Temple's inequality for Rydberg atoms with blockade on a Möbius ladder of four rungs

The bonds ⟨ij⟩ are 1–2, 1–5, 1–8, 2–3, 2–6, 3–4, 3–7, 4–5, 4–8, 5–6, 6–7, 7–8. Each atom is 0 or 1 (excited, at energy δ), and bonded atoms are never both excited. Each allowed flip has amplitude −g. Enclose the lowest eigenvalue E₀ for
  (a) g = 1; δ = 0
  (b) g = 3; δ = 2
  (c) g = 1; δ = −1

Bounds on energies and overlaps are rounded outwards (lower ones down, upper ones up). Percentages come from the rounded numbers as printed.

(a) No off-diagonal element is positive, so by Perron–Frobenius some ground state is nonnegative and has every symmetry. Up to the site permutations (1 2 3 4 5 6 7 8) and (1 3)(4 8)(5 7), the amplitudes (with their weights) are ψ₁ on 00000000 (1), ψ₂ on 10000000 (8), ψ₃ on 10100000 (8), ψ₄ on 10010000 (8), ψ₅ on 10100100 (8). The weight w counts the configurations that share an amplitude. H is symmetric for the squared norm Σ wψ², and ⟨H⟩ = Σ wψ(Hψ)/Σ wψ². On the amplitudes, H acts as
  (Hψ)₁ = −8ψ₂
  (Hψ)₂ = −ψ₁ − 2ψ₃ − 2ψ₄
  (Hψ)₃ = −2ψ₂ − ψ₅
  (Hψ)₄ = −2ψ₂ − 2ψ₅
  (Hψ)₅ = −ψ₃ − 2ψ₄

Delete row and column 2. What is left maps (1, 1, 2, 2) to (0, −2, −4, −5), so none of its levels is below the smallest entry-by-entry ratio of the second vector to the first (Barta). By interlacing, the second level of these equations is at least β = −5/2. Then ⟨(H − E₀)(H − β)⟩ ≥ 0 gives E₀ ≥ ⟨H⟩ − σ²/(β − ⟨H⟩), for a state of variance σ² with ⟨H⟩ < β (Temple), while E₀ ≤ ⟨H⟩.

ψ = (4, 2, 1, 1, 1) has Hψ = (−16, −8, −5, −6, −3), and
  ⟨ψ|ψ⟩ = 16 + 32 + 8 + 8 + 8 = 72
  ⟨ψ|Hψ⟩ = −64 − 128 − 40 − 48 − 24 = −304
  ⟨Hψ|Hψ⟩ = 256 + 512 + 200 + 288 + 72 = 1328
So ⟨H⟩ = −304/72 = −38/9 ≤ −4.2222 and σ² = 1328/72 − (304/72)² ≈ 0.6173. In terms of the three sums, Temple's bound is (β⟨ψ|Hψ⟩ − ⟨Hψ|Hψ⟩)/(β⟨ψ|ψ⟩ − ⟨ψ|Hψ⟩), so E₀ ≥ [−(5/2)·(−304) − 1328]/[−(5/2)·72 + 304] = −142/31 ≥ −4.5807.

ψ = (16, 9, 5, 6, 4) has Hψ = (−72, −38, −22, −26, −17), and
  ⟨ψ|ψ⟩ = 256 + 648 + 200 + 288 + 128 = 1520
  ⟨ψ|Hψ⟩ = −1152 − 2736 − 880 − 1248 − 544 = −6560
  ⟨Hψ|Hψ⟩ = 5184 + 11552 + 3872 + 5408 + 2312 = 28328
So ⟨H⟩ = −6560/1520 = −82/19 ≤ −4.3157 and σ² = 28328/1520 − (6560/1520)² ≈ 0.0108. Then E₀ ≥ [−(5/2)·(−6560) − 28328]/[−(5/2)·1520 + 6560] = −497/115 ≥ −4.3218. This state's squared overlap with the ground state is at least (β − ⟨H⟩)/(β − E₀) (Eckart), and so by the lower bound at least 0.996.

Hence −4.3218 ≤ E₀ ≤ −4.3157, a gap of 0.14% of the trial energy's depth below the best unsymmetrized configuration (at 0). Numerically (uncertified) E₀ ≈ −4.31734, so the lower bound has 73% of the slack.

(b) Now
  (Hψ)₁ = −24ψ₂
  (Hψ)₂ = −3ψ₁ + 2ψ₂ − 6ψ₃ − 6ψ₄
  (Hψ)₃ = −6ψ₂ + 4ψ₃ − 3ψ₅
  (Hψ)₄ = −6ψ₂ + 4ψ₄ − 6ψ₅
  (Hψ)₅ = −3ψ₃ − 6ψ₄ + 6ψ₅

Delete row and column 2. What is left maps (1, 1, 2, 2) to (0, −2, −4, −3), so β = −2.

ψ = (4, 2, 1, 1, 0) has Hψ = (−48, −20, −8, −8, −9), and
  ⟨ψ|ψ⟩ = 16 + 32 + 8 + 8 = 64
  ⟨ψ|Hψ⟩ = −192 − 320 − 64 − 64 = −640
  ⟨Hψ|Hψ⟩ = 2304 + 3200 + 512 + 512 + 648 = 7176
So ⟨H⟩ = −640/64 = −10 and σ² = 7176/64 − (640/64)² = 12.125. Then E₀ ≥ [−2·(−640) − 7176]/[−2·64 + 640] = −737/64 ≥ −11.5157.

ψ = (9, 4, 2, 2, 1) has Hψ = (−96, −43, −19, −22, −12), and
  ⟨ψ|ψ⟩ = 81 + 128 + 32 + 32 + 8 = 281
  ⟨ψ|Hψ⟩ = −864 − 1376 − 304 − 352 − 96 = −2992
  ⟨Hψ|Hψ⟩ = 9216 + 14792 + 2888 + 3872 + 1152 = 31920
So ⟨H⟩ = −2992/281 ≤ −10.6476 and σ² = 31920/281 − (2992/281)² ≈ 0.2211. Then E₀ ≥ [−2·(−2992) − 31920]/[−2·281 + 2992] ≥ −10.6733. This state's squared overlap with the ground state is at least 0.997.

Hence −10.6733 ≤ E₀ ≤ −10.6476, a gap of 0.24% of the trial energy's depth below the best unsymmetrized configuration (at 0). Numerically E₀ ≈ −10.6618, so the upper bound has 55% of the slack.

(c) Now
  (Hψ)₁ = −8ψ₂
  (Hψ)₂ = −ψ₁ − ψ₂ − 2ψ₃ − 2ψ₄
  (Hψ)₃ = −2ψ₂ − 2ψ₃ − ψ₅
  (Hψ)₄ = −2ψ₂ − 2ψ₄ − 2ψ₅
  (Hψ)₅ = −ψ₃ − 2ψ₄ − 3ψ₅

Delete row and column 4. What is left maps (5, 3, 3, 2) to (−24, −14, −14, −9), so β = −24/5.

ψ = (4, 3, 2, 3, 3) has Hψ = (−24, −17, −13, −18, −17), and
  ⟨ψ|ψ⟩ = 16 + 72 + 32 + 72 + 72 = 264
  ⟨ψ|Hψ⟩ = −96 − 408 − 208 − 432 − 408 = −1552
  ⟨Hψ|Hψ⟩ = 576 + 2312 + 1352 + 2592 + 2312 = 9144
So ⟨H⟩ = −1552/264 = −194/33 ≤ −5.8787 and σ² = 9144/264 − (1552/264)² ≈ 0.0762. Then E₀ ≥ [−(24/5)·(−1552) − 9144]/[−(24/5)·264 + 1552] = −1059/178 ≥ −5.9495.

ψ = (16, 12, 9, 12, 11) has Hψ = (−96, −70, −53, −70, −66), and
  ⟨ψ|ψ⟩ = 256 + 1152 + 648 + 1152 + 968 = 4176
  ⟨ψ|Hψ⟩ = −1536 − 6720 − 3816 − 6720 − 5808 = −24600
  ⟨Hψ|Hψ⟩ = 9216 + 39200 + 22472 + 39200 + 34848 = 144936
So ⟨H⟩ = −24600/4176 = −1025/174 ≤ −5.8908 and σ² = 144936/4176 − (24600/4176)² ≈ 0.0053. Then E₀ ≥ [−(24/5)·(−24600) − 144936]/[−(24/5)·4176 + 24600] = −5595/949 ≥ −5.8957. This state's squared overlap with the ground state is at least 0.995.

Hence −5.8957 ≤ E₀ ≤ −5.8908, a gap of 0.17% of the trial energy's depth below the best unsymmetrized configuration (at −3). Numerically E₀ ≈ −5.89197, so the lower bound has 76% of the slack.